Two-electron density-matrix bounds for cyclic Si₃⁺ with Si1–Si3 at 2.8 Å, (7e, 8o)

The model geometry is Cs, with these bond lengths in Å: Si1–Si2 2.50; Si1–Si3 2.31; Si2–Si3 2.15. From there Si1–Si3 is set to 2.8 Å, with the other exactly given coordinates fixed. H is the Coulomb Hamiltonian of 7 electrons in the 8 natural orbitals of a ²A′ CASSCF/cc-pVDZ solution, with 17 inner orbitals (14 a′, 3 a″) kept full. This finite model is defined by its integrals in double precision, and its lower bounds say nothing about the continuum.

Orbitals (Cs labels; main atomic weights):
1 (a′): on Si1; Si1 3s 76%, Si1 3p 13%
2 (a′): mixed; Si2 3s 30%, Si2 3p 19%, Si3 3p 18%
3 (a″): π(Si–Si); Si2 3p 40%, Si3 3p 36%
4 (a′): σ(Si2–Si3); Si3 3p 51%, Si2 3p 27%
5 (a′): mixed; Si1 3p 51%, Si2 3p 29%
6 (a″): π*(Si1–Si3); Si1 3p 65%, Si3 3p 33%
7 (a″): π*(Si1–Si2, Si2–Si3); Si2 3p 58%, Si3 3p 26%
8 (a′): σ*(Si1–Si3); Si3 3p 35%, Si1 3p 31%, non-valence 19%

The determinant Φ with occupations |22210000⟩ and unpaired spins up lies at −866.3823 hartree. E is H's lowest doublet eigenvalue, in millihartree (mEh) from there, and −E will be called the correlation energy. How closely does each positivity condition bound E, and what does it forbid?

Energy bounds are rounded outwards (lower ones down, upper ones up). The gaps and percentages that follow come from the printed numbers, and are rounded down where marked ≥.

⟨H⟩ is linear in the one- and two-electron density matrices (the moments), so its minimum under conditions that every state obeys is a lower bound, here certified in interval arithmetic. The minimizing moments are called the optimum. With annihilators a, occupations n = a†a and their total N, ⟨B†B⟩ ≥ 0 for any linear combination B of monomials aa (D), a†a† (Q) or a†a (G). For aaa (T1) or a†aa (T2), the three-electron terms cancel in ⟨B†B + BB†⟩ ≥ 0. With S_z = S = 1/2, the sum rules are ⟨X(N↑ − 4)⟩ = ⟨X(N↓ − 3)⟩ = ⟨XS₊⟩ = 0 for X = 1 or a†a. They fix 6 ↑↑, 12 ↑↓ and 3 ↓↓ electron pairs, and 6, 20 and 10 hole pairs. The 1,524 distinct moments fill blocks of these sizes.
operators | A′ | A″
D, Q, ΔS_z = 0 | 34 | 30
D, Q, ΔS_z = ±1 | 13 | 15
G, ΔS_z = 0 | 68 | 60
G, ΔS_z = ±1 | 34 | 30
T1, ΔS_z = ±1/2 | 110 | 114
T1, ΔS_z = ±3/2 | 25 | 31
T2, ΔS_z = ±1/2 | 370 | 366
T2, ΔS_z = ±3/2 | 110 | 114

H couples Φ by V = 59 mEh to a function with occupations |22010200⟩ that lies Δ = 351 above it, so those two alone reach about Δ/2 − √(V² + Δ²/4) = −9.7. Full CI (1,182 ²A′ functions) gives a state Ψ with the leading weights |22210000⟩ 0.857, |22010200⟩ 0.017, |20212000⟩ 0.015, |21111010⟩ 0.013, |22010020⟩ 0.0098, |02211001⟩ 0.0069 and occupations 1.931, 1.896, 1.891, 1.002, 0.104, 0.076, 0.062, 0.038. Another doublet lies only about 37 mEh higher, so an optimum may resemble a mixture of states more than Ψ. Ψ proves E ≤ −79.339 and is numerically exact, so a lower bound's gap to that is its own slack. Among cheaper upper bounds, CISD (141 functions) gives −71.5, CISDT (495 functions) gives −74.2 and CISDTQ (922 functions) gives −79.12, with excitations counted by orbital occupations.

In the ladder, Pauli caps each spin orbital at one electron. An eigenvalue is the least value of a condition's mean square over B with coefficients of norm 1, and the last column has those below −10⁻⁵ of the next two conditions, at each optimum.
conditions | E ≥ | gap | gap over −E | seconds | eigenvalues
D | −1678 | 1598.661 | 2015% | 1.9 | Q −2.4, G −8.6
D+Pauli | −1313 | 1233.661 | 1555% | 1.8 | Q −1.0, G −4.6
DQ | −657 | 577.661 | 728% | 1.7 | G −2.0, T1 −0.49
DG | −109.1 | 29.761 | 38% | 2.5 | Q −0.052, T1 −0.059
DQG | −104.4 | 25.061 | 32% | 2.5 | T1 −0.044, T2 −0.052
DQG+T1 | −89.25 | 9.911 | 12% | 4.1 | T2 −0.013
DQG+T2 | −80.865 | 1.526 | 1.9% | 23 | T1 −0.0012
DQG+T1+T2 | −80.794 | 1.455 | 1.8% | 24 | –

D alone lets orbital 1 [on Si1] hold 3.35 electrons, and Pauli closes 23% of the D gap.

The D+Pauli optimum violates Q, for example on orbitals 1 [on Si1] and 2 [mixed]. Take B₁ = a†₂↑a†₂↓ and B₂ = a†₁↑a†₁↓.
rounded mean of | Ψ | D+Pauli
B₁†B₁ = (1−n₂↑)(1−n₂↓) = 1 − n₂↑ − n₂↓ + n₂↑n₂↓ | 0.030 | −0.245
B₂†B₂ = (1−n₁↑)(1−n₁↓) = 1 − n₁↑ − n₁↓ + n₁↑n₁↓ | 0.027 | −0.247
B₁†B₂ = a₂↓a₂↑a†₁↑a†₁↓ = a†₁↑a†₁↓a₂↓a₂↑ | 0.009 | −0.660
The last column's −0.247 for B₂ is already impossible, and the cross term makes it worse. For B = B₁ + B₂, ⟨B†B⟩ = −0.245 − 0.247 − 2×0.660 = −1.812, against 0.075 in Ψ. In all, Q closes 53% of the D+Pauli gap. Imposing this 2×2 block alone gives E ≥ −1215, or 15% of the gain from Q. All of Q on these 2 orbitals gives E ≥ −1063, or 38% of that gain.

The DQ optimum violates G, for example on orbitals 4 [σ(Si2–Si3)] and 6 [π*(Si1–Si3)]. For B = a†₄↑a₆↓, B†B = (1−n₄↑)n₆↓ = n₆↓ − n₄↑n₆↓ has the mean 0.003 in Ψ, but −0.481 in that optimum. In all, G closes 96% of the DQ gap. Imposing this inequality alone gives E ≥ −654, or 0.5% of the gain from G. All of G on these 2 orbitals gives E ≥ −649, or 1.4% of that gain.

The DG optimum violates Q, for example on orbitals 3 [π(Si–Si)], 6 [π*(Si1–Si3)] and 7 [π*(Si1–Si2, Si2–Si3)]. Take B₁ = a†₇↑a†₇↓, B₂ = a†₆↑a†₆↓ and B₃ = a†₃↑a†₃↓.
rounded mean of | Ψ | DG
B₁†B₁ = (1−n₇↑)(1−n₇↓) = 1 − n₇↑ − n₇↓ + n₇↑n₇↓ | 0.955 | 0.946
B₂†B₂ = (1−n₆↑)(1−n₆↓) = 1 − n₆↑ − n₆↓ + n₆↑n₆↓ | 0.952 | 0.921
B₃†B₃ = (1−n₃↑)(1−n₃↓) = 1 − n₃↑ − n₃↓ + n₃↑n₃↓ | 0.035 | 0.036
B₁†B₂ = a₇↓a₇↑a†₆↑a†₆↓ = a†₆↑a†₆↓a₇↓a₇↑ | 0.014 | 0.027
B₁†B₃ = a₇↓a₇↑a†₃↑a†₃↓ = a†₃↑a†₃↓a₇↓a₇↑ | −0.102 | −0.131
B₂†B₃ = a₆↓a₆↑a†₃↑a†₃↓ = a†₃↑a†₃↓a₆↓a₆↑ | −0.130 | −0.169
For B = B₁ + B₂ + 6B₃, the last column gives ⟨B†B⟩ = 0.946 + 0.921 + 36×0.036 + 2×0.027 − 12×0.131 − 12×0.169 = −0.383, against 0.411 in Ψ. In all, Q closes 16% of the DG gap. Imposing this 3×3 block alone gains next to nothing. All of Q on these 3 orbitals gains next to nothing.

The DQG optimum violates T1, for example on orbitals 3 [π(Si–Si)], 6 [π*(Si1–Si3)] and 7 [π*(Si1–Si2, Si2–Si3)]. Take B₁ = a₇↓a₇↑a₆↑ and B₂ = a₆↑a₃↓a₃↑ (braces are anticommutators).
rounded mean of | Ψ | DQG
{B₁†, B₁} = n₆↑n₇↑n₇↓ + (1−n₆↑)(1−n₇↑)(1−n₇↓) = 1 − n₆↑ − n₇↑ − n₇↓ + n₆↑n₇↑ + n₆↑n₇↓ + n₇↑n₇↓ | 0.919 | 0.929
{B₂†, B₂} = n₃↑n₃↓n₆↑ + (1−n₃↑)(1−n₃↓)(1−n₆↑) | 0.023 | −0.001
{B₁†, B₂} = [n₆↑ + (1−n₆↑)]a†₇↑a†₇↓a₃↓a₃↑ = a†₇↑a†₇↓a₃↓a₃↑ | −0.102 | −0.129
The last column's −0.001 for B₂ is already impossible, and the cross term makes it worse. For B = B₁ + 5B₂, ⟨B†B + BB†⟩ = 0.929 − 25×0.001 − 10×0.129 = −0.386, against 0.474 in Ψ. In all, T1 closes 60% of the DQG gap. Imposing this 2×2 block alone gives E ≥ −104.1, or 2.0% of the gain from T1. All of T1 on these 3 orbitals gives E ≥ −103.6, or 5.3% of that gain.

The DQG optimum violates T2, for example on orbitals 1 [on Si1], 3 [π(Si–Si)], 5 [mixed] and 8 [σ*(Si1–Si3)]. Take B₁ = a†₃↑a₈↑a₁↓ and B₂ = a†₃↑a₅↑a₁↓.
rounded mean of | Ψ | DQG
{B₁†, B₁} = n₁↓(1−n₃↑)n₈↑ + (1−n₁↓)n₃↑(1−n₈↑) = n₃↑ − n₁↓n₃↑ + n₁↓n₈↑ − n₃↑n₈↑ | 0.023 | 0.009
{B₂†, B₂} = n₁↓(1−n₃↑)n₅↑ + (1−n₁↓)n₃↑(1−n₅↑) | 0.028 | −0.002
{B₁†, B₂} = [n₁↓(1−n₃↑) − (1−n₁↓)n₃↑]a†₈↑a₅↑ = (n₁↓ − n₃↑)a†₈↑a₅↑ | 0.010 | 0.011
The last column's −0.002 for B₂ is already impossible, and the cross term makes it worse. For B = B₁ − B₂, ⟨B†B + BB†⟩ = 0.009 − 0.002 − 2×0.011 = −0.015, against 0.031 in Ψ. In all, T2 closes 94% of the DQG gap. Imposing this 2×2 block alone gains next to nothing. All of T2 on these 4 orbitals gives E ≥ −104.0, or 1.7% of the gain from T2.

The DQG+T1 optimum violates T2, for example on orbitals 5 [mixed] and 8 [σ*(Si1–Si3)]. For B = a†₈↑a₈↓a₅↓, {B†, B} = n₅↓(1−n₈↑)n₈↓ + (1−n₅↓)n₈↑(1−n₈↓) = n₈↑ − n₅↓n₈↑ + n₅↓n₈↓ − n₈↑n₈↓ has the mean 0.0041 in Ψ, but −0.0009 in that optimum. In all, T2 closes 85% of the DQG+T1 gap. Imposing this inequality alone gains next to nothing. All of T2 on these 2 orbitals gains next to nothing.

The optima's moments, here and above, are uncertified. In this selection, n with no arrow counts both spins, and S is an orbital's spin.
rounded mean of | Ψ | DQG+T1+T2 | DQG+T1 | DQG | DQ
n₁ | 1.931 | 1.927 | 1.913 | 1.890 | 1.039
n₂ | 1.896 | 1.889 | 1.872 | 1.864 | 1.112
n₃ | 1.891 | 1.879 | 1.837 | 1.796 | 1.044
n₄ | 1.002 | 1.003 | 1.022 | 1.019 | 0.933
n₅ | 0.104 | 0.112 | 0.151 | 0.163 | 0.785
n₆ | 0.076 | 0.083 | 0.093 | 0.125 | 0.906
n₇ | 0.062 | 0.067 | 0.070 | 0.091 | 0.590
n₈ | 0.038 | 0.040 | 0.042 | 0.052 | 0.591
a†₆↑a†₆↓a₃↓a₃↑ | −0.130 | −0.129 | −0.143 | −0.168 | −0.059
a†₅↑a†₅↓a₂↓a₂↑ | −0.123 | −0.126 | −0.122 | −0.130 | −0.010
a†₇↑a†₇↓a₃↓a₃↑ | −0.102 | −0.103 | −0.117 | −0.129 | 0.002
S₃·S₇ | −0.013 | −0.013 | −0.013 | −0.010 | −0.015
S₅·S₈ | −0.012 | −0.012 | −0.013 | −0.015 | 0.095

So −80.794 ≤ E ≤ −79.339. CISD provably holds at least 71.5/104.4 ≥ 68.4% of the correlation energy by DQG, and 71.5/80.794 ≥ 88.4% by DQG+T1+T2.